Raising a lower bound for paired electrons, a few operators at a time: 10 electrons in 9 orbitals of malononitrile

Malononitrile (C₃H₂N₂, SMILES N#CCC#N, with its heavy atoms numbered from the left). Its heavy atoms lie in the xz plane. Bond lengths in Å: N1–C2 1.14; C2–C3 1.45; C3–H7 1.10. We keep 10 electrons in 9 delocalized RHF/6-31G orbitals, named by their main parts, and freeze the other 24. Filled in the mean field: 1 = σ(C2–C3) + σ(C3–H7), 2 = σ(C2–C3) − σ(C3–H7), 3 = sp(N1), 4 = π(N1–C2) − πy(N1–C2), 5 = π(N1–C2) + πy(N1–C2). Empty: 6 = π*(N1–C2) + πy*(N1–C2) − σ*(C3–H7), 7 = π*(N1–C2) − πy*(N1–C2), 8 = σ*(C3–H7), 9 = σ*(C2–C3).

We keep only the states in which every orbital is empty or holds a pair (seniority zero), so that each orbital is a pseudospin. Let b_p remove the pair from orbital p, and n_p = b_p†b_p. Operators on different orbitals commute, b_p b_p = 0 and b_p b_p† = 1 − n_p. Then H = Σ ε_p n_p + Σ_(p<q) [V_pq n_p n_q + K_pq (b_p†b_q + b_q†b_p)], where ε is the energy of a pair, V the repulsion of two pairs and K the exchange integral. It is defined by these rounded values, in millihartree, and any others are zero.
ε1 = −7988, ε2 = −6655, ε3 = −7377, ε4 = −7653, ε5 = −7590, ε6 = −6986, ε7 = −7097, ε8 = −4676, ε9 = −5978
V12 = 1743, V13 = 952, V14 = 1363, V15 = 1363, V16 = 1491, V17 = 1497, V18 = 1778, V19 = 2243, V23 = 814, V24 = 1068, V25 = 1074, V26 = 1188, V27 = 1151, V28 = 1889, V29 = 1808, V34 = 1823, V35 = 1796, V36 = 1807, V37 = 1890, V38 = 765, V39 = 993, V45 = 1840, V46 = 1848, V47 = 1807, V48 = 948, V49 = 1443, V56 = 1697, V57 = 1890, V58 = 997, V59 = 1427, V67 = 1941, V68 = 1042, V69 = 1567, V78 = 1020, V79 = 1590, V89 = 1751
K12 = 99, K13 = 8, K14 = 17, K15 = 18, K16 = 30, K17 = 26, K18 = 41, K19 = 121, K23 = 25, K24 = 8, K25 = 33, K26 = 34, K27 = 13, K28 = 109, K29 = 50, K34 = 41, K35 = 41, K36 = 51, K37 = 54, K38 = 6, K39 = 8, K45 = 20, K46 = 18, K47 = 157, K48 = 1, K49 = 14, K56 = 142, K57 = 18, K58 = 20, K59 = 14, K67 = 21, K68 = 51, K69 = 23, K78 = 3, K79 = 26, K89 = 26

E₀ is the lowest energy of this H for 5 pairs. Leaving out states can only raise the energy, so a lower bound for this H is not one for the whole active space. ⟨H⟩ is linear in the moments, the expectation values of normal-ordered products. As H is real, we can take the state to be real, so that a product and its adjoint have the same moment. Minimizing ⟨H⟩ over all values of the moments that meet a chosen set of necessary conditions is a semidefinite program, and gives a lower bound (the moment or sum-of-squares hierarchy, or bootstrap).

The conditions that we impose are:
- Products of occupations have the moments of some probability distribution over determinants with 5 pairs. Any other moment has the box bounds ±0.5.
- The square O†O has ⟨O†O⟩ ≥ 0 for every real combination O of the operators in a chosen basis, so that their moment matrix ⟨A†B⟩ is positive semidefinite. The basis can hold products of b, b† and n on up to two orbitals. The matrix has a block for each change in the number of pairs: b (with nb), b† (with nb†), b†b (with 1, n and nn), bb and b†b†. A moment enters the program when it first appears in H or in a condition, so a larger basis can bring new unknowns. So we test a candidate on the known part of its matrix, leaving out the operators whose products with it are new moments.

This H is small enough to diagonalize, so we do that first. To make a trial state, we take the main kets of the exact lowest state, and optimize and round their amplitudes. This trial state, which we don't normalize, gives an upper bound. Its kets list the orbitals that hold a pair.
ψ = 500|1 2 3 4 5⟩ − 84|1 2 3 5 7⟩ − 78|1 2 3 4 6⟩ − 30|1 3 4 5 8⟩ − 26|2 3 4 5 9⟩ − 18|1 2 4 5 7⟩ − 17|1 2 4 5 6⟩ + 13|1 2 3 6 7⟩ − 10|1 3 4 5 9⟩ − 7|2 3 4 5 8⟩ − 6|1 2 3 5 6⟩ − 6|1 3 4 5 6⟩ − 6|1 2 3 4 7⟩ − 5|2 3 4 5 6⟩ − 5|2 3 4 5 7⟩ + 5|1 3 4 6 8⟩ + 5|1 3 5 7 8⟩ + 4|2 3 4 6 9⟩ + 4|2 3 5 7 9⟩ + 3|1 2 4 6 7⟩ + 3|1 2 5 6 7⟩ − 2|1 3 4 5 7⟩ − 2|1 2 3 4 8⟩ − 2|1 2 3 4 9⟩ − 2|1 2 3 5 9⟩ + 2|1 3 4 6 9⟩ + 2|1 3 5 7 9⟩ + 2|3 4 5 8 9⟩ + |2 3 4 6 8⟩ + |1 4 5 6 8⟩ + |2 3 5 7 8⟩ + |1 4 5 7 8⟩
Its energy is U ≈ −23495.322, and its correlation energy, counted from its first ket, is 68. The orbitals hold 1.99, 1.99, 2.00, 1.94, 1.95, 0.05, 0.06, 0.01 and 0.01 electrons. By the gap we mean U minus the lower bound, and by a gain or loss a rise or fall of the lower bound. We also use E₀ to judge our progress and decide when to stop.

We start with an empty basis. The bound is then −24814.

At each step we look for single operators or small groups that would rule out the current minimizer, and shortlist them, mainly by cheap estimates that use ψ. We try each candidate by solving again, and keep the one that raises the bound most per operator. Those that we show or work through are picked afterwards: the winner, and a sample that favours large gains and violations. Choices are made before rounding, and ties or very near ties are broken arbitrarily. Gains, losses and computed bounds follow from the rounded gaps, so a very small gain or loss shows as zero. Moments, matrix entries, weights and other diagnostics are each rounded from unrounded values, so they can disagree in the last digits, or show as zero when small. Numbers are computed in floating point unless they are called proved. Proved bounds are rounded outwards, and the windows between them come from the printed numbers, as do percentages. By the minimizer we mean the optimal moments, taken near their analytic centre if they aren't unique.

The dual solution is a certificate: it writes ⟨H⟩ as the bound plus nonnegative terms, such as weighted squares. A term's slack is its value in ψ, so the slacks add up to the gap and show where the bound, or ψ, falls short. In a tight certificate, an operator's square can therefore have a large weight only if the operator nearly annihilates ψ. A certificate's split into squares isn't unique, so squares that we quote in different places can come from different splits.

Step 1. The gap is 1319. We try 14 candidates, and show 9.
Terms with most slack, taking at most one from each block: 242(0.5 + ⟨b1†b9⟩) has 109; 314(0.5 + ⟨b4†b7⟩) has 106; 198(0.5 + ⟨b1†b2⟩) has 99.
(a) The minimizer has ⟨b3†b4⟩ = −0.5 (0.01 in ψ; coefficient 82 in ⟨H⟩, counting every term with this moment), ⟨b3†b7⟩ = −0.5 (−0.03 in ψ; coefficient 108 in ⟨H⟩), ⟨b4†b7⟩ = −0.5 (−0.16 in ψ; coefficient 314 in ⟨H⟩), ⟨n3⟩ = 1, ⟨n4⟩ = 1 and ⟨n7⟩ = 0. For O = b3† + b4† + 0.6 b7†,
⟨O†O⟩ = [1 − ⟨n3⟩] + [1 − ⟨n4⟩] + 0.36[1 − ⟨n7⟩] + 2⟨b3†b4⟩ + 1.2⟨b3†b7⟩ + 1.2⟨b4†b7⟩ = 0.00 + 0.00 + 0.36 − 1.00 − 0.60 − 0.60 = −1.84, against 0.15 in ψ.
Adding b3†, b4† and b7† would constrain ⟨b4†b7⟩, ⟨b3†b7⟩ and ⟨b3†b4⟩, whose box-bound terms have slack 106 + 50 + 42 = 198. They gain 218.
(b) The minimizer has ⟨n4n7⟩ = 0. For O = b4†b7 + 0.4 n4,
⟨O†O⟩ = [⟨n7⟩ − ⟨n4n7⟩] + 0.16⟨n4⟩ + 0.8⟨b4†b7⟩ = 0.00 + 0.16 − 0.40 = −0.24, against 0.053 in ψ.
Adding n4 and b4†b7 would constrain ⟨b4†b7⟩, whose box-bound term has slack 106. They gain 130.
(c) The minimizer has ⟨b6†b8⟩ = −0.5 (0.00 in ψ; coefficient 102 in ⟨H⟩), ⟨b5†b8⟩ = −0.5 (0.00 in ψ; coefficient 40 in ⟨H⟩), ⟨b5†b6⟩ = −0.5 (−0.15 in ψ; coefficient 284 in ⟨H⟩), ⟨n5⟩ = 1, ⟨n6⟩ = 0 and ⟨n8⟩ = 0. For O = b6 + b8 + 0.6 b5,
⟨O†O⟩ = ⟨n6⟩ + ⟨n8⟩ + 0.36⟨n5⟩ + 2⟨b6†b8⟩ + 1.2⟨b5†b6⟩ + 1.2⟨b5†b8⟩ = 0.00 + 0.00 + 0.36 − 1.00 − 0.60 − 0.60 = −1.84, against 0.20 in ψ.
Adding b5, b6 and b8 would constrain ⟨b5†b6⟩, ⟨b6†b8⟩ and ⟨b5†b8⟩, whose box-bound terms have slack 99 + 51 + 20 = 170. They gain 187.
Gains from other candidates: b2, b6 and b8 → 186; b4 and b7 → 125; b7, b8 and b9 → 55; b1†, b3† and b5† → 67; b2†, b3† and b5† → 99; b2† and n2b1† → 99.
We keep b3†, b4† and b7†. To see why b4† and b7† go together, note that b4†|1 2 3 5 7⟩ = b7†|1 2 3 4 5⟩. These kets have amplitudes −84 and 500 in ψ, so they cancel in b4† + 0.17 b7†. Its square averages to 0.00017 in ψ, against 0.028 for b4† alone. The new certificate has b7† in the square of b4† + 0.34 b3† + 0.22 b7†, with weight 719, and its cross terms with b7† supply all of the coefficient 314 of ⟨b4†b7⟩ in ⟨H⟩.

In tables, O combines the new operators, and perhaps some already in the basis, so that its square has a negative average at the minimizer.

Step 2. The gap is 1101. We try 31 candidates, and show 7.
The off-diagonal moments that lower the minimizer's energy most, relative to ψ, are ⟨b1†b9⟩ = −0.5 (−0.05 in ψ; coefficient 242 in ⟨H⟩), ⟨b1†b2⟩ = −0.5 (0.00 in ψ; coefficient 198 in ⟨H⟩) and ⟨b5†b6⟩ = −0.5 (−0.15 in ψ; coefficient 284 in ⟨H⟩).
The minimizer has ⟨b3†b6⟩ = −0.5 (−0.03 in ψ; coefficient 102 in ⟨H⟩), ⟨b4†b6⟩ = −0.5 (−0.01 in ψ; coefficient 36 in ⟨H⟩), ⟨n3⟩ = 1.00, ⟨n4⟩ = 0.96, ⟨n6⟩ = 0.04 and ⟨b3†b4⟩ = 0.01. For O = b3† + 0.9 b4† + 0.7 b6†,
⟨O†O⟩ = [1 − ⟨n3⟩] + 0.81[1 − ⟨n4⟩] + 0.49[1 − ⟨n6⟩] + 1.8⟨b3†b4⟩ + 1.4⟨b3†b6⟩ + 1.26⟨b4†b6⟩ = 0.00 + 0.03 + 0.47 + 0.02 − 0.70 − 0.63 = −0.81, against 0.45 in ψ.
Adding b6† would constrain ⟨b3†b6⟩, ⟨b6†b7⟩ and ⟨b4†b6⟩, whose box-bound terms have slack 48 + 21 + 18 = 87. It gains 72.
Other candidates:
add | O | ⟨O†O⟩ | in ψ | gain
n5, b5†b6 | b5†b6 + 0.4 n5 | −0.24 | 0.058 | 119
b5, b6, b8 | b6 + b8 + 0.6 b5 | −1.8 | 0.20 | 127
b1†, b2† | b1† + b2† + b3† | −3.0 | 0.02 | 196
b2† | b2† + b3† | −1.0 | 0.01 | 46
b2†, b5†, b6† | b2† + b3† + b5† + 0.7 b6† | −4.6 | 0.25 | 384
b5†, b6† | b3† + b5† + 0.6 b6† | −1.9 | 0.17 | 272
We keep b5† and b6†. Note that b5†|1 2 3 4 6⟩ = b6†|1 2 3 4 5⟩. These kets have amplitudes −78 and 500 in ψ, so they cancel in b5† + 0.16 b6†. Its square averages to 0.00019 in ψ, against 0.024 for b5† alone. The new certificate has b6† in the square of b5† + 0.36 b3† + 0.19 b6† + 0.13 b4† + …, with weight 747, and its cross terms with b6† supply all of the coefficient 284 of ⟨b5†b6⟩ in ⟨H⟩.

Step 3. The gap is 829. We try 31 candidates, and show 8.
Terms with most slack: 242(0.5 + ⟨b1†b9⟩) has 109; 198(0.5 + ⟨b1†b2⟩) has 99.
(a) The minimizer has ⟨b1†b3⟩ = −0.5 (0.00 in ψ; coefficient 16 in ⟨H⟩), ⟨n1⟩ = 1 and ⟨n3⟩ = 1.00. For O = b1† + b3†,
⟨O†O⟩ = [1 − ⟨n1⟩] + [1 − ⟨n3⟩] + 2⟨b1†b3⟩ = 0.00 + 0.00 − 1.00 = −1.00, against 0.01 in ψ.
Adding b1† would constrain ⟨b1†b6⟩, ⟨b1†b7⟩, ⟨b1†b5⟩, ⟨b1†b4⟩ and ⟨b1†b3⟩, whose box-bound terms have slack 29 + 26 + 18 + 17 + 8 = 98. It gains 98.
(b) The minimizer has ⟨b1†b2⟩ = −0.5 (0.00 in ψ; coefficient 198 in ⟨H⟩) and ⟨b1†b3⟩ = −0.5 (0.00 in ψ; coefficient 16 in ⟨H⟩). For A = b1†, B = b2†, C = b3† and D = b9†,
⟨A†A⟩ = 1 − ⟨n1⟩ = 0
⟨A†B⟩ = ⟨b1†b2⟩ = −0.5, ⟨B†B⟩ = 1 − ⟨n2⟩ = 0
⟨A†C⟩ = ⟨b1†b3⟩ = −0.5, ⟨B†C⟩ = ⟨b2†b3⟩ = −0.5, ⟨C†C⟩ = 1 − ⟨n3⟩ = 0.00
⟨A†D⟩ = ⟨b1†b9⟩ = −0.5, ⟨B†D⟩ = ⟨b2†b9⟩ = −0.5, ⟨C†D⟩ = ⟨b3†b9⟩ = −0.5, ⟨D†D⟩ = 1 − ⟨n9⟩ = 1
So O = A + B + C + 0.6D has ⟨O†O⟩ = −4.4, against 0.29 in ψ.
Adding b1†, b2† and b9† would constrain ⟨b1†b9⟩, ⟨b1†b2⟩, ⟨b2†b9⟩, ⟨b2†b6⟩ and 14 more, whose box-bound terms have slack 109 + 99 + 48 + 33 + 262 = 551. They gain 519, and separately they gain 98, 112 and 42.
(c) The minimizer has ⟨b1†b9⟩ = −0.5 (−0.05 in ψ; coefficient 242 in ⟨H⟩), ⟨n9⟩ = 0 and ⟨n1n9⟩ = 0. For O = b1†b9 + 0.4 n1,
⟨O†O⟩ = [⟨n9⟩ − ⟨n1n9⟩] + 0.16⟨n1⟩ + 0.8⟨b1†b9⟩ = 0.00 + 0.16 − 0.40 = −0.24, against 0.12 in ψ.
Adding n1 and b1†b9 would constrain ⟨b1†b9⟩, whose box-bound term has slack 109. They gain 114.
Gains from other candidates: b2, b6 and b8 → 172; b1†, b2† and b8† → 487; b1†, b8† and b9† → 342; b2† → 112; n5b8† → 15.
We keep b1†, b2† and b9†.

Step 4. The gap is 310. We try 30 candidates, and show 13.
Terms with most slack: 218(0.5 + ⟨b2†b8⟩) has 96; 102(0.5 + ⟨b6†b8⟩) has 51; 82(0.5 + ⟨b1†b8⟩) has 40.
(a) The minimizer has ⟨b3†b8⟩ = −0.5 (0.00 in ψ; coefficient 12 in ⟨H⟩), ⟨b1†b8⟩ = −0.5 (−0.01 in ψ; coefficient 82 in ⟨H⟩), ⟨n1⟩ = 1.00, ⟨n3⟩ = 1.00, ⟨n8⟩ = 0.00 and ⟨b1†b3⟩ = 0.00. For O = b1† + b3† + 0.7 b8†,
⟨O†O⟩ = [1 − ⟨n1⟩] + [1 − ⟨n3⟩] + 0.49[1 − ⟨n8⟩] + 2⟨b1†b3⟩ + 1.4⟨b1†b8⟩ + 1.4⟨b3†b8⟩ = 0.00 + 0.00 + 0.49 + 0.00 − 0.70 − 0.70 = −0.91, against 0.48 in ψ.
Adding b8† would constrain ⟨b2†b8⟩, ⟨b6†b8⟩, ⟨b1†b8⟩, ⟨b8†b9⟩ and 4 more, whose box-bound terms have slack 96 + 51 + 40 + 26 + 30 = 243. It gains 190.
(b) The minimizer has ⟨n4n7⟩ = 0.026 (0.002 in ψ), ⟨n7⟩ = 0.026 and ⟨b4†b7⟩ = −0.17. For O = n7b4† + 0.2 b7†,
⟨O†O⟩ = [⟨n7⟩ − ⟨n4n7⟩] + 0.04[1 − ⟨n7⟩] + 0.4⟨b4†b7⟩ = 0.000 + 0.039 − 0.068 = −0.029, against 0.0010 in ψ.
Adding n7b4† would bring in 6 new moments. It gains 3.
(c) The minimizer has ⟨b2†b8⟩ = −0.5 (−0.06 in ψ; coefficient 218 in ⟨H⟩), ⟨n2⟩ = 1.00 and ⟨n2n8⟩ = 0. For O = b2† + 0.4 n2b8†,
⟨O†O⟩ = [1 − ⟨n2⟩] + 0.16[⟨n2⟩ − ⟨n2n8⟩] + 0.8⟨b2†b8⟩ = 0.00 + 0.16 − 0.40 = −0.24, against 0.12 in ψ.
Adding n2b8† would bring in 7 new moments, and constrain ⟨b2†b8⟩, whose box-bound term has slack 96. It gains 99.
Gains from other candidates: n6 and b6†b8 → 50; b2, b6 and b8 → 146; b7, b8 and b9 → 49; n2b8† and n8b2† → 99; n4b8† → 1; n6b5† → 2; n5b8† → 16; n6b7† → 7; n9b6† → 15; n9b7† → 19.
We keep b8†. Note that b2†|1 3 4 5 8⟩ = b8†|1 2 3 4 5⟩. These kets have amplitudes −30 and 500 in ψ, so they cancel in b2† + 0.06 b8†. Its square averages to 0.00056 in ψ, against 0.0042 for b2† alone. The new certificate has b8† in the square of b2† + 0.38 b1† + 0.18 b5† + 0.14 b8† + …, with weight 764, and its cross terms with b8† supply all of the coefficient 218 of ⟨b2†b8⟩ in ⟨H⟩.

Step 5. The gap is 119.9. We try 31 candidates, and show 11.
Terms with most slack: the square of b6† + 0.89 b9† + 0.71 b7† + 0.6 b8† + … with weight 24 has 52; 67(0.5 + ⟨b6†b8⟩) has 33.
(a) The minimizer has ⟨b8†b9⟩ = −0.5 (0.00 in ψ; coefficient 52 in ⟨H⟩), ⟨n8⟩ = 0.00, ⟨n9⟩ = 0 and ⟨n8n9⟩ = 0. For O = n8b9† + n9b8†,
⟨O†O⟩ = [⟨n8⟩ − ⟨n8n9⟩] + [⟨n9⟩ − ⟨n8n9⟩] + 2⟨b8†b9⟩ = 0.00 + 0.00 − 1.00 = −1.00, against 0.01 in ψ.
Adding n8b9† and n9b8† would bring in 14 new moments, and constrain ⟨b8†b9⟩, whose box-bound term has slack 9. They gain 14.4, and separately they gain 12.0 and 13.3.
(b) The minimizer has ⟨b6†b8⟩ = −0.5 (0.00 in ψ; coefficient 102 in ⟨H⟩) and ⟨n6n8⟩ = 0.00. For O = n8b6† + 0.4 b8†,
⟨O†O⟩ = [⟨n8⟩ − ⟨n6n8⟩] + 0.16[1 − ⟨n8⟩] + 0.8⟨b6†b8⟩ = 0.00 + 0.16 − 0.40 = −0.24, against 0.16 in ψ.
Adding n8b6† would bring in 7 new moments, and constrain ⟨b6†b8⟩, whose box-bound term has slack 33. It gains 33.6.
(c) The minimizer has ⟨n6⟩ = 0.03. For O = n6 + b6†b8,
⟨O†O⟩ = ⟨n6⟩ + [⟨n8⟩ − ⟨n6n8⟩] + 2⟨b6†b8⟩ = 0.03 + 0.00 − 1.00 = −0.97, against 0.03 in ψ.
Adding n6 and b6†b8 would constrain ⟨b6†b8⟩, whose box-bound term has slack 33. They gain 38.4.
Gains from other candidates: the constant, b8†b6 and n8 → 38.1; b6 and b8 → 38.1; n7b4† → 3.3; n6b7† → 2.7; n7b6† → 3.2; n6b8† and n8b6† → 38.4; n9b6† → 9.1; n8b7† → 8.7.
We keep n8b6†.

Step 6. The gap is 86.3. We try 31 candidates, and show 11.
(a) The minimizer has ⟨b8†b9⟩ = −0.5 (0.00 in ψ; coefficient 52 in ⟨H⟩), ⟨n9⟩ = 0 and ⟨n8n9⟩ = 0. For O = n9b8† + 0.4 b9†,
⟨O†O⟩ = [⟨n9⟩ − ⟨n8n9⟩] + 0.16[1 − ⟨n9⟩] + 0.8⟨b8†b9⟩ = 0.00 + 0.16 − 0.40 = −0.24, against 0.16 in ψ.
Adding n9b8† would bring in 7 new moments. It gains 17.6.
(b) The minimizer has ⟨b6†b9⟩ = −0.5 (0.00 in ψ; coefficient 46 in ⟨H⟩), ⟨b7†b9⟩ = −0.5 (0.00 in ψ; coefficient 52 in ⟨H⟩), ⟨b6†b7⟩ = −0.47 (0.00 in ψ; coefficient 42 in ⟨H⟩), ⟨n6⟩ = 0.03 and ⟨n7⟩ = 0.03. For O = b6 + b7 + b9,
⟨O†O⟩ = ⟨n6⟩ + ⟨n7⟩ + ⟨n9⟩ + 2⟨b6†b7⟩ + 2⟨b6†b9⟩ + 2⟨b7†b9⟩ = 0.03 + 0.03 + 0.00 − 0.94 − 1.00 − 1.00 = −2.88, against 0.07 in ψ.
Adding b6, b7 and b9 gains 47.2.
(c) The minimizer has ⟨n8⟩ = 0.01. For O = b8 + b9,
⟨O†O⟩ = ⟨n8⟩ + ⟨n9⟩ + 2⟨b8†b9⟩ = 0.01 + 0.00 − 1.00 = −0.99, against 0.01 in ψ.
Adding b8 and b9 gains 18.3.
Gains from other candidates: b8†b6, n8 and b8†b9 → 37.3; n8 and b8†b9 → 18.3; n6b8† → 4.8; n7b8† → 2.6; n8b7† → 3.7; n9b7† → 17.4; n8b9† → 14.6; n8b9† and n9b8† → 18.3.
We keep n9b8†. The new certificate has n9b8† in the square of n9b8† + 0.05 b9† + …, with weight 398, and its cross terms with n9b8† supply 37 of the coefficient 52 of ⟨b8†b9⟩ in ⟨H⟩.

Step 7. The gap is 68.7. We try 30 candidates, and show 7.
Terms with most slack: the square of b6† + b7† + 0.95 b9† + 0.9 b2† + … with weight 18 has 40; 16(0.5 + ⟨b7†b9⟩) has 8.
Off the diagonal, the energy is lowered most by ⟨b7†b9⟩ = −0.5 (0.00 in ψ; coefficient 52 in ⟨H⟩), ⟨b6†b9⟩ = −0.5 (0.00 in ψ; coefficient 46 in ⟨H⟩), ⟨b6†b7⟩ = −0.47 (0.00 in ψ; coefficient 42 in ⟨H⟩) and ⟨b6†b8⟩ = −0.09 (0.00 in ψ; coefficient 102 in ⟨H⟩).
add | O | ⟨O†O⟩ | in ψ | gain
n7, b7†b9 | n7 + b7†b9 | −1.0 | 0.03 | 18.7
b6, b7, b9 | b6 + b7 + b9 | −2.9 | 0.07 | 47.9
b7, b9 | b7 + b9 | −1.0 | 0.03 | 18.7
n6b9† | n6b9† + 0.4 b6† | −0.22 | 0.18 | 8.8
n9b6† | n9b6† + 0.4 b9† | −0.24 | 0.16 | 14.4
n7b9†, n9b7† | n7b9† + n9b7† | −1.0 | 0.03 | 18.9
n9b7† | n9b7† + 0.4 b9† | −0.24 | 0.16 | 17.2
We keep n9b7†. The new certificate has n9b7† in the square of n9b7† + 0.06 b9† − 0.04 n9b8†, with weight 331, and its cross terms with n9b7† supply 39 of the coefficient 52 of ⟨b7†b9⟩ in ⟨H⟩.

Step 8. The gap is 51.5. We try 31 candidates, and show 10.
(a) The minimizer has ⟨b6†b9⟩ = −0.5 (0.00 in ψ; coefficient 46 in ⟨H⟩), ⟨n9⟩ = 0.00 and ⟨n6n9⟩ = 0.00. For O = n9b6† + 0.4 b9†,
⟨O†O⟩ = [⟨n9⟩ − ⟨n6n9⟩] + 0.16[1 − ⟨n9⟩] + 0.8⟨b6†b9⟩ = 0.00 + 0.16 − 0.40 = −0.24, against 0.16 in ψ.
Adding n9b6† would bring in 5 new moments, and constrain ⟨b6†b9⟩, whose box-bound term has slack 16. It gains 15.5.
(b) The minimizer has ⟨n6⟩ = 0.03. For O = n6 + b6†b9,
⟨O†O⟩ = ⟨n6⟩ + [⟨n9⟩ − ⟨n6n9⟩] + 2⟨b6†b9⟩ = 0.03 + 0.00 − 1.00 = −0.97, against 0.03 in ψ.
Adding n6 and b6†b9 would constrain ⟨b6†b9⟩, whose box-bound term has slack 16. They gain 16.1.
(c) The minimizer has ⟨b7†b9⟩ = −0.061 (0.00 in ψ; coefficient 52 in ⟨H⟩), ⟨n7⟩ = 0.03 and ⟨n7n9⟩ = 0. For O = n9b7† + 0.8 n7b9†,
⟨O†O⟩ = [⟨n9⟩ − ⟨n7n9⟩] + 0.64[⟨n7⟩ − ⟨n7n9⟩] + 1.6⟨b7†b9⟩ = 0.000 + 0.019 − 0.098 = −0.079, against 0.023 in ψ.
Adding n7b9† would bring in 8 new moments. It gains 1.7.
Gains from other candidates: b8†b6 and b8†b9 → 15.7; b6 and b9 → 16.0; n7b4† → 3.9; n6b7† → 8.4; n6b8† → 5.3; n7b8† → 0.8; n7b8† and n8b7† → 1.1.
We keep n9b6†.

Step 9. The gap is 36.0. We try 32 candidates, and show 6.
Terms with most slack: 26(0.5 + ⟨b6†b7⟩) has 13; the square of n8b6† + 0.82 b2† + 0.59 b1† + 0.39 b5† + … with weight 305 has 7.
Off the diagonal, the energy is lowered most by ⟨b6†b7⟩ = −0.5 (0.00 in ψ; coefficient 42 in ⟨H⟩), ⟨b6†b8⟩ = −0.08 (0.00 in ψ; coefficient 102 in ⟨H⟩), ⟨b4†b7⟩ = −0.183 (−0.163 in ψ; coefficient 314 in ⟨H⟩) and ⟨b2†b8⟩ = −0.079 (−0.060 in ψ; coefficient 218 in ⟨H⟩).
add | O | ⟨O†O⟩ | in ψ | gain
b8†b6, b8†b7 | b8†b6 + b8†b7 | −1.0 | 0.06 | 12.6
b8†b6, b8†b7, n8 | b8†b7 + 0.8 b8†b6 + 0.7 n8 | −1.6 | 0.06 | 16.5
b6, b7 | b6 + b7 | −0.94 | 0.064 | 11.9
n6b7† | n6b7† + 0.4 b6† | −0.21 | 0.18 | 8.7
n7b6† | n7b6† + 0.4 b7† | −0.22 | 0.19 | 9.3
n7b8†, n8b7† | n7b8† + n8b7† | −1.0 | 0.03 | 1.3
We keep n7b6†. The new certificate has n7b6† in the square of n7b6† − 0.73 n9b7† − 0.73 n8b6† + 0.2 b7† + …, with weight 63, and its cross terms with n7b6† supply 25 of the coefficient 42 of ⟨b6†b7⟩ in ⟨H⟩.

If a square averages to −v at the minimizer, forcing it up to zero should raise the bound by about kv²/2, where k is its stiffness. A new operator often gains more than that, since it allows other squares too. One extra solve gives the stiffness of every square: 1/k = gᵀ(∇²Φ)⁻¹g, where g is the gradient of that average with respect to the independent moments, and Φ = −μ Σ log det is the interior-point solver's barrier, summed over the blocks and scalar inequalities, at the central path's point with μ = gap/200. These estimates can be a poor guide, so we leave them out at steps where box bounds account for much of the gap, and out of a step's table, or its set of worked examples, if that has an estimate far above the gap.

Step 10. The gap is 26.67. We try 30 candidates, and show 9.
Terms with most slack: the square of n8b6† + 0.84 b2† + 0.62 b1† + 0.51 b5† + … with weight 239 has 8; 157⟨n1n2n3n4n6⟩ has 3.6.
(a) The minimizer has ⟨n5n6⟩ = 0.037 (0.00 in ψ), ⟨n6⟩ = 0.037 and ⟨b5†b6⟩ = −0.18. For O = n6b5† + 0.2 b6†,
⟨O†O⟩ = [⟨n6⟩ − ⟨n5n6⟩] + 0.04[1 − ⟨n6⟩] + 0.4⟨b5†b6⟩ = 0.000 + 0.039 − 0.072 = −0.033, against 0.0019 in ψ.
Adding n6b5† would bring in 9 new moments, and give the enlarged matrix the lowest eigenvalue −0.049, whose eigenvector's square has stiffness 5600, which suggests a gain of 6.7. It gains 5.32.
(b) The minimizer has ⟨n2n6⟩ = 0.037 (0.025 in ψ) and ⟨n8b2†b6⟩ = 0.007 (0.000 in ψ; coefficient 0 in ⟨H⟩). For A = n6b2† and B = n8b6†,
⟨A†A⟩ = ⟨n6⟩ − ⟨n2n6⟩ = 0
⟨A†B⟩ = ⟨n8b2†b6⟩ = 0.0068, ⟨B†B⟩ = ⟨n8⟩ − ⟨n6n8⟩ = 0.007
So O = A − 0.6B has ⟨O†O⟩ = −0.0056, against 0.0016 in ψ.
Adding n6b2† would bring in 9 new moments, and give eigenvalue −0.0058 and stiffness 110000, so we expect 1.9. It gains 2.52.
(c) The minimizer has ⟨n5n7⟩ = 0.002 (0.028 in ψ), ⟨b5†b6⟩ = −0.177 (−0.152 in ψ; coefficient 284 in ⟨H⟩), ⟨n5⟩ = 0.967, ⟨n7⟩ = 0.035, ⟨n6n7⟩ = 0 and ⟨n7b5†b6⟩ = −0.004. For O = b5†b7† + 0.2 b6†b7†,
⟨O†O⟩ = [1 − ⟨n5⟩ − ⟨n7⟩ + ⟨n5n7⟩] + 0.04[1 − ⟨n6⟩ − ⟨n7⟩ + ⟨n6n7⟩] + 0.4[⟨b5†b6⟩ − ⟨n7b5†b6⟩] = 0.000 + 0.037 − 0.069 = −0.032, against 0.0019 in ψ.
Adding b5†b7† and b6†b7† would give eigenvalue −0.031 and stiffness 14000, so we expect 6.7. They gain 5.24.
Gains from other candidates: b8†b6 and b8†b7 → 3.26; b9†b6, b9†b8 and n9 → 7.24; b6, b8 and b9 → 7.23; n6b8† → 4.91; n7b8† and n8b7† → 0.87; n8b7† → 0.78.
We keep n6b5†. Note that n6b5†|1 2 3 4 6⟩ = b6†|1 2 3 4 5⟩. These kets have amplitudes −78 and 500 in ψ, so they cancel in n6b5† + 0.16 b6†. Its square averages to 0.00003 in ψ, against 0.024 for n6b5† alone. The new certificate has n6b5† in the square of n6b5† − 0.16 n8b6† + 0.16 b6† − 0.13 n7b6† + …, with weight 234, and its cross terms with n6b5† supply 73 of the coefficient 284 of ⟨b5†b6⟩ in ⟨H⟩.

Step 11. The gap is 21.35. We try 31 candidates, and show 11.
(a) The minimizer has ⟨b6†b8⟩ = −0.08 (0.00 in ψ; coefficient 102 in ⟨H⟩), ⟨b8†b9⟩ = −0.06 (0.00 in ψ; coefficient 52 in ⟨H⟩), ⟨b6†b9⟩ = −0.04 (0.00 in ψ; coefficient 46 in ⟨H⟩), ⟨n6⟩ = 0.06, ⟨n8⟩ = 0.01 and ⟨n9⟩ = 0.00. For O = b8 + 0.8 b9 + 0.7 b6,
⟨O†O⟩ = ⟨n8⟩ + 0.64⟨n9⟩ + 0.49⟨n6⟩ + 1.6⟨b8†b9⟩ + 1.4⟨b6†b8⟩ + 1.12⟨b6†b9⟩ = 0.01 + 0.00 + 0.03 − 0.10 − 0.11 − 0.04 = −0.21, against 0.025 in ψ.
Adding b6, b8 and b9 would give eigenvalue −0.11 and stiffness 2100, so we expect 13. They gain 7.15.
(b) The minimizer has ⟨b6†b8⟩ = −0.083 (0.00 in ψ; coefficient 102 in ⟨H⟩) and ⟨n6n8⟩ = 0. For O = n8b6† + 0.7 n6b8†,
⟨O†O⟩ = [⟨n8⟩ − ⟨n6n8⟩] + 0.49[⟨n6⟩ − ⟨n6n8⟩] + 1.4⟨b6†b8⟩ = 0.010 + 0.029 − 0.116 = −0.077, against 0.018 in ψ.
Adding n6b8† would bring in 7 new moments, and give eigenvalue −0.060 and stiffness 2100, so we expect 3.8. It gains 4.77.
(c) The minimizer has ⟨b7†b8⟩ = −0.5 (0.00 in ψ; coefficient 6 in ⟨H⟩), ⟨n7⟩ = 0.01 and ⟨n7n8⟩ = 0. For O = n7b8† + n8b7†,
⟨O†O⟩ = [⟨n7⟩ − ⟨n7n8⟩] + [⟨n8⟩ − ⟨n7n8⟩] + 2⟨b7†b8⟩ = 0.01 + 0.01 − 1.00 = −0.98, against 0.03 in ψ.
Adding n7b8† and n8b7† would bring in 14 new moments, and give eigenvalue −0.70 and stiffness 2.1, so we expect 0.51. They gain 1.17, and separately they gain 1.00 and 1.04.
Gains from other candidates: b9†b6, b9†b8 and n9 → 7.20; b4, b7 and b9 → 4.01; n7b4† → 1.56; n8b4† → 0.55; n7b8† → 1.00; n8b7† → 1.04; n7b9† → 2.27; b2b8 and b6b8 → 3.55.
We keep n6b8†.

Step 12. The gap is 16.58. We try 31 candidates, and show 9.
(a) The minimizer has ⟨b7†b9⟩ = −0.075 (0.00 in ψ; coefficient 52 in ⟨H⟩), ⟨n4⟩ = 0.96, ⟨n7⟩ = 0.01, ⟨n9⟩ = 0.01, ⟨n4n9⟩ = 0.01, ⟨n7n9⟩ = 0, ⟨b4†b7⟩ = −0.20, ⟨b4†b9⟩ = 0.00 and ⟨n9b4†b7⟩ = 0.00. For O = b9†b7 + 0.8 n9 + 0.2 b9†b4,
⟨O†O⟩ = [⟨n7⟩ − ⟨n7n9⟩] + 0.64⟨n9⟩ + 0.04[⟨n4⟩ − ⟨n4n9⟩] + 1.6⟨b7†b9⟩ + 0.4[⟨b4†b7⟩ − ⟨n9b4†b7⟩] + 0.32⟨b4†b9⟩ = 0.010 + 0.006 + 0.038 − 0.120 − 0.080 + 0.000 = −0.146, against 0.005 in ψ.
Adding b9†b4, b9†b7 and n9 would give eigenvalue −0.089 and stiffness 2400, so we expect 10. They gain 4.37.
(b) For O = b7 + 0.8 b9 + 0.2 b4,
⟨O†O⟩ = ⟨n7⟩ + 0.64⟨n9⟩ + 0.04⟨n4⟩ + 1.6⟨b7†b9⟩ + 0.4⟨b4†b7⟩ + 0.32⟨b4†b9⟩ = 0.010 + 0.006 + 0.038 − 0.120 − 0.080 + 0.000 = −0.146, against 0.005 in ψ.
Adding b4, b7 and b9 would give eigenvalue −0.089 and stiffness 2400, so we expect 10. They gain 4.38.
(c) The minimizer has ⟨n7n9⟩ = 0. For O = n7b9† + n9b7†,
⟨O†O⟩ = [⟨n7⟩ − ⟨n7n9⟩] + [⟨n9⟩ − ⟨n7n9⟩] + 2⟨b7†b9⟩ = 0.010 + 0.010 − 0.150 = −0.130, against 0.034 in ψ.
Adding n7b9† would bring in 9 new moments, and give eigenvalue −0.083 and stiffness 1100, so we expect 3.8. It gains 2.27.
Gains from other candidates: n7b4† → 1.88; n6b9† → 0.57; n7b8† → 1.16; n7b8† and n8b7† → 1.42; n8b7† → 1.37; n8b9† → 2.26.
We keep n7b9†.

Step 13. The gap is 14.31. We try 31 candidates, and show 9.
Terms with most slack: the square of n7b6† + 0.64 b5† + 0.64 b4† + 0.41 b1† + … with weight 122 has 6.1.
Off the diagonal, the energy is lowered most by ⟨b4†b7⟩ = −0.20 (−0.16 in ψ; coefficient 314 in ⟨H⟩), ⟨b8†b9⟩ = −0.06 (0.00 in ψ; coefficient 52 in ⟨H⟩) and ⟨b6†b7⟩ = −0.07 (0.00 in ψ; coefficient 42 in ⟨H⟩).
add | lowest eigenvector of the enlarged matrix | eigenvalue −v | eigenvector's square in ψ | k | kv²/2 | gain
b7†b6, b7†b8, b7†b9 | 0.7 b7†b9 + 0.6 b7†b8 + 0.3 b7†b6 | −0.071 | 0.0088 | 2100 | 5.3 | 2.37
b9†b6, b9†b8, n9 | 0.7 n9 + 0.6 b9†b8 + 0.4 b9†b6 | −0.075 | 0.0094 | 2200 | 6.2 | 2.42
b6, b8, b9 | 0.7 b9 + 0.6 b8 + 0.4 b6 | −0.074 | 0.0093 | 2300 | 6.3 | 2.42
n7b4† | 0.8 n7b4† + 0.5 b4† + 0.3 b7† + … | −0.053 | 0.0008 | 2100 | 2.9 | 1.81
n8b4† | 0.9 n8b4† + 0.3 b4† − 0.2 n8b6† + 0.2 n6b8† + … | −0.016 | 0.019 | 1400 | 0.18 | 0.58
n6b7† | 0.8 n7b6† + 0.6 n6b7† + 0.2 n9b8† − 0.1 n6b8† + … | −0.047 | 0.035 | 300 | 0.33 | 0.78
n7b8†, n8b7† | 0.7 n8b7† + 0.6 n7b8† + 0.3 b7† + 0.3 b8† + … | −0.71 | 0.17 | 3.2 | 0.81 | 0.90
n8b7† | 0.9 n8b7† + 0.4 b8† + 0.2 b7† − 0.2 n6b8† + … | −0.26 | 0.22 | 12 | 0.41 | 0.75
n8b9† | 0.7 n8b9† + 0.6 n9b8† + 0.2 n8b6† + 0.2 n9b6† + … | −0.066 | 0.011 | 1000 | 2.2 | 1.41
We keep n7b4†. Note that n7b4†|1 2 3 5 7⟩ = b7†|1 2 3 4 5⟩. These kets have amplitudes −84 and 500 in ψ, so they cancel in n7b4† + 0.17 b7†. Its square averages to 0.00002 in ψ, against 0.027 for n7b4† alone. The new certificate has n7b4† in the square of n7b4† + 0.18 b7† + …, with weight 79.

Step 14. The gap is 12.50. We try 31 candidates, and show 8.
add | eigenvector | −v | in ψ | k | kv²/2 | gain
b7†b6, n7, b7†b9 | 0.7 b7†b6 + 0.6 n7 + 0.3 b7†b9 | −0.15 | 0.030 | 1000 | 11 | 4.39
b9†b6, b9†b7 | 0.7 b9†b6 + 0.7 b9†b7 | −0.13 | 0.032 | 1000 | 8.5 | 3.14
b6, b7 | 0.7 b6 + 0.7 b7 | −0.13 | 0.032 | 1000 | 8.5 | 3.18
n8b4† | 0.9 n8b4† − 0.3 n6b8† + 0.2 b4† + 0.2 n7b4† + … | −0.015 | 0.022 | 890 | 0.10 | 0.30
n6b7† | 0.7 n6b7† + 0.6 n7b6† + 0.2 n6b8† + 0.1 b7† + … | −0.17 | 0.076 | 110 | 1.6 | 3.22
n7b8†, n8b7† | 0.7 n8b7† + 0.6 n7b8† + 0.3 b7† + 0.3 b8† + … | −0.63 | 0.16 | 2.5 | 0.50 | 0.63
n8b7† | 0.9 n8b7† + 0.4 b8† + 0.2 n6b8† + 0.2 b7† + … | −0.23 | 0.20 | 8.5 | 0.22 | 0.53
n8b9† | 0.7 n8b9† + 0.6 n9b8† + 0.2 n9b6† + 0.2 n8b6† + … | −0.066 | 0.011 | 1100 | 2.4 | 1.42
We keep n6b7†.

Step 15. The gap is 9.28. We try 30 candidates, and show 7.
Off the diagonal, the energy is lowered most by ⟨b1†b9⟩ = −0.065 (−0.052 in ψ; coefficient 242 in ⟨H⟩), ⟨b8†b9⟩ = −0.06 (0.00 in ψ; coefficient 52 in ⟨H⟩) and ⟨b7†b8⟩ = −0.5 (0.00 in ψ; coefficient 6 in ⟨H⟩).
add | eigenvector | −v | in ψ | k | kv²/2 | gain
n7, b7†b8 | 0.7 b7†b8 + 0.7 n7 | −0.48 | 0.016 | 70 | 8.1 | 1.12
b9†b7, b9†b8 | 0.7 b9†b8 + 0.7 b9†b7 | −0.48 | 0.016 | 70 | 8.1 | 1.10
b7, b8 | 0.7 b8 + 0.7 b7 | −0.48 | 0.016 | 70 | 8.1 | 1.10
n6b9† | 0.6 n6b9† + 0.6 n9b6† + 0.3 n8b6† + 0.2 n9b8† + … | −0.054 | 0.019 | 520 | 0.76 | 0.98
n7b8†, n8b7† | 0.7 n8b7† + 0.6 n7b8† + 0.3 b7† + 0.3 b8† + … | −0.69 | 0.17 | 24 | 5.7 | 1.25
n8b7† | 0.9 n8b7† + 0.4 b8† + 0.2 b7† − 0.08 n6b8† + … | −0.25 | 0.22 | 84 | 2.6 | 1.12
n8b9† | 0.7 n8b9† + 0.6 n9b8† + 0.2 n8b6† + 0.2 n9b6† + … | −0.065 | 0.011 | 1200 | 2.5 | 1.37
We keep n8b9†. The new certificate has n8b9† in the square of n9b8† + 0.64 n8b9† + 0.05 n8b6† + …, with weight 31, and its cross terms with n8b9† supply 40 of the coefficient 52 of ⟨b8†b9⟩ in ⟨H⟩.

Step 16. The gap is 7.91. We try 31 candidates, and show 8.
Terms with most slack: the square of n9b6† + 0.64 b1† + 0.33 b2† + 0.29 b5† + … with weight 328 has 3.0; 2.3(0.5 + ⟨b7†b8⟩) has 1.1.
add | eigenvector | −v | in ψ | k | kv²/2 | gain
b6†b7, b6†b8 | 0.7 b6†b8 + 0.7 b6†b7 | −0.49 | 0.016 | 81 | 10 | 1.12
n7, b7†b8 | 0.7 b7†b8 + 0.7 n7 | −0.48 | 0.016 | 96 | 11 | 1.13
b8†b7, n8 | 0.7 n8 + 0.7 b8†b7 | −0.48 | 0.016 | 96 | 11 | 1.11
b7, b8 | 0.7 b8 + 0.7 b7 | −0.48 | 0.016 | 96 | 11 | 1.11
n6b9† | 0.7 n9b6† + 0.6 n6b9† + 0.2 b5† + 0.2 n6b5† + … | −0.035 | 0.014 | 1600 | 1.0 | 1.02
n7b8† | 0.9 n7b8† + 0.4 b7† + 0.2 b8† − 0.07 n7b4† + … | −0.22 | 0.25 | 110 | 2.7 | 0.79
n7b8†, n8b7† | 0.7 n8b7† + 0.6 n7b8† + 0.3 b7† + 0.3 b8† + … | −0.69 | 0.17 | 33 | 7.9 | 1.17
n8b7† | 0.9 n8b7† + 0.4 b8† + 0.2 b7† − 0.06 n6b8† + … | −0.24 | 0.22 | 110 | 3.2 | 1.08
We keep n8b7†.

With 21 operators added, the bound is −23502.15 and the gap is 6.83. We stop here to keep the program small.

The sum-of-squares certificate for the conditions that we chose, rounded to rational numbers and verified in exact arithmetic, proves E₀ ≥ −23502.16. These are some of its main squares:
weight | operator | slack
1776 | b1† + 0.07 b9† + 0.06 b2† + … | 0.6
1584 | b2† + 0.07 b8† + 0.03 b9† + … | 0.3
1140 | b3† + 0.05 b7† + 0.04 b6† + 0.04 b4† + … | 0.1
758 | b5† + 0.16 b6† − 0.1 n8b6† + 0.04 n9b6† + … | 0.5
752 | b4† + 0.17 b7† + … | 0.2
382 | n9b6† − 0.15 n6b7† + 0.15 n9b7† − 0.14 n8b6† + … | 2.6

With the trial state, we have proved −23502.16 ≤ E₀ ≤ −23495.32, a window of 6.84, or 10% of ψ's correlation energy. Our earlier diagonalization gave E₀ ≈ −23495.46, so the lower bound is off by 6.70 and the upper by 0.14.